Barta bounds for the 3dσ level of BBe⁸⁺ at R = 3

An electron in ℝ³ has H = −½Δ − 5/r_A − 4/r_B in atomic units, with A and B fixed 3 apart. With ξ = (r_A+r_B)/3 and η = (r_B−r_A)/3, 3dσ is f(ξ)g(η), where f has no node and g has 2 nodes. We enclose its energy E without any integral.

Bounds are rounded outwards (lower ones down, upper ones up). Gaps come from the printed bounds.

For E = −(2/9)p², 2r_Ar_B(H−E) acts on fg as the sum of
X = −(ξ²−1)∂² − 2ξ∂ + p²(ξ²−1) − 27ξ and Y = −(1−η²)∂² + 2η∂ + p²(1−η²) − 3η.
X's lowest eigenvalue α and Y's third β grow with p and cancel at 3dσ, so α + β ≥ 0 at some p proves E ≥ −(2/9)p². Barta's inequality, applied between the nodes, keeps them within the ranges of Xf/f and Yg/g for trial functions with the right numbers of nodes. These ratios have poles unless Xf and Yg vanish at the nodes.

From below, take p = 4.73, t = (ξ−1)/(ξ+1) in [0,1), and f = (ξ+1)^(1.855) e^(−4.73ξ)h(t). Then Xf/f has the term (9.46×2.855 − 27)ξ ≥ 0.0083, and the rest is −19.403 − 3.441t − [t(1−t)²h″ + (1 − 17.21t − 2.71t²)h′]/h. Put h = exp(∫v dt) with v = 0.198. That makes the rest
−19.601 − 0.073t + 0.615t² − 0.039t³,
whose turning and end values are −19.601 at t = 0, −19.603 at 0.06 and −19.098 at 1. Adding the ξ term's 0.0083, α ≥ −19.60.
Put g = (η+0.834)(η−0.871)exp(∫v dη) with v = ℓ + (η+0.834)(η−0.871)(−0.757 − 0.747η), where ℓ ≈ 0.379 + 3.035η has the least degree that makes Yg vanish at −0.834 and 0.871. Then Yg/g = 22.373 − 3η − 22.373η² − (1−η²)(4.468 + 5.237η + 9.407η² − 6.647η³ − 4.855η⁴ + 1.090η⁵ + 0.558η⁶) + 2η(0.928 + 3.606η − 0.729η² − 0.747η³) − (−2.659 − 4.711η − 15.185η² + 2.973η³ + 2.988η⁴), the last bracket coming from differentiating the factor (η+0.834)(η−0.871). That is
20.564 − 1.669η − 4.915η² + 7.452η³ + 9.781η⁴ − 7.737η⁵ − 5.413η⁶ + 1.090η⁷ + 0.558η⁸,
whose turning and end values are 21.437 at η = −1, 19.715 at −0.68, 20.685 at −0.14, 19.715 at 0.46, 20.303 at 0.85 and 19.710 at 1. So β ≥ 19.71, α + β ≥ 0.11, and E ≥ −(2/9)(4.73)² ≥ −4.98. Here and below, coefficients are shown rounded, but each step and value uses the exact ones.

From above, take p = 4.63, and f = (ξ+1)^(1.91) e^(−4.63ξ)h(t). Then Xf/f has the term (9.26×2.91 − 27)ξ ≤ −0.0534, and the rest is −19.597 − 3.648t − [t(1−t)²h″ + (1 − 16.7t − 2.82t²)h′]/h. Put h = exp(∫v dt) with v = 0.19. That makes the rest
−19.787 − 0.511t + 0.608t² − 0.036t³,
whose turning and end values are −19.787 at t = 0, −19.897 at 0.44 and −19.726 at 1. Adding the ξ term's −0.0534, α ≤ −19.77.
Put g = (η+0.8)(η−0.87)exp(∫v dη) with v = ℓ + (η+0.8)(η−0.87)(−1.14 + 0.09η), where ℓ ≈ 0.582 + 2.757η has the least degree that makes Yg vanish at −0.8 and 0.87. Then Yg/g = 21.437 − 3η − 21.437η² − (1−η²)(4.665 + 5.336η + 4.810η² − 6.111η³ + 1.813η⁴ − 0.206η⁵ + 0.008η⁶) + 2η(1.375 + 2.774η − 1.146η² + 0.09η³) − (−2.597 − 7.286η − 10.826η² + 4.573η³ − 0.36η⁴)
= 19.369 + 1.700η − 5.209η² + 4.583η³ + 3.537η⁴ − 5.905η⁵ + 1.805η⁶ − 0.206η⁷ + 0.008η⁸,
whose turning and end values are 19.339 at η = −1, 16.094 at −0.73, 19.549 at 0.28, 19.546 at 0.41, 19.718 at 0.91 and 19.681 at 1. So β ≤ 19.72, α + β ≤ −0.05, and E ≤ −(2/9)(4.63)² ≤ −4.76.

At p = 4.73, α's floor −19.60 becomes −22.84 without the coefficient 0.198. At p = 4.73, β's floor 19.71 becomes 19.10 with the node −0.834 at −0.884, 17.35 with the node −0.834 at −0.784, 12.98 with the node 0.871 at 0.821, 13.28 with the node 0.871 at 0.921, 18.73 without the coefficient −0.757 and 18.67 without the coefficient −0.747. Without (ξ+1)^(1.855), Xf/f would fall like −17.54ξ and give no bound.

Tuning p, the nodes and the polynomials in the two exponents, of the listed degrees in t and η, gives these bounds on E. It starts from a fit to the finite-difference results below. The slack is how far the floors lie under α and β at the true p.
degrees | lower | upper | gap/(−E) | slack under α, β | time
0, 2 | −5.96 | −4.53 | 29% | 3, 1 | 0.3 s
0, 3 | −5.73 | −4.77 | 20% | 3, 0.7 | 0.2 s
1, 4 | −4.95 | −4.81 | 2.9% | 0.002, 0.3 | 0.2 s
1, 5 | −4.882 | −4.847 | 0.72% | 0.002, 0.06 | 0.2 s
2, 6 | −4.879 | −4.855 | 0.49% | 0.0002, 0.05 | 0.2 s
3, 8 | −4.8688 | −4.8647 | 0.084% | <10⁻⁶, 0.008 | 0.2 s
4, 10 | −4.86720 | −4.86659 | 0.013% | <10⁻⁶, 0.002 | 0.3 s

Finite differences, uncertified, give E ≈ −4.86683 and α = −β ≈ −19.73, with g vanishing at η ≈ −0.819 and 0.870.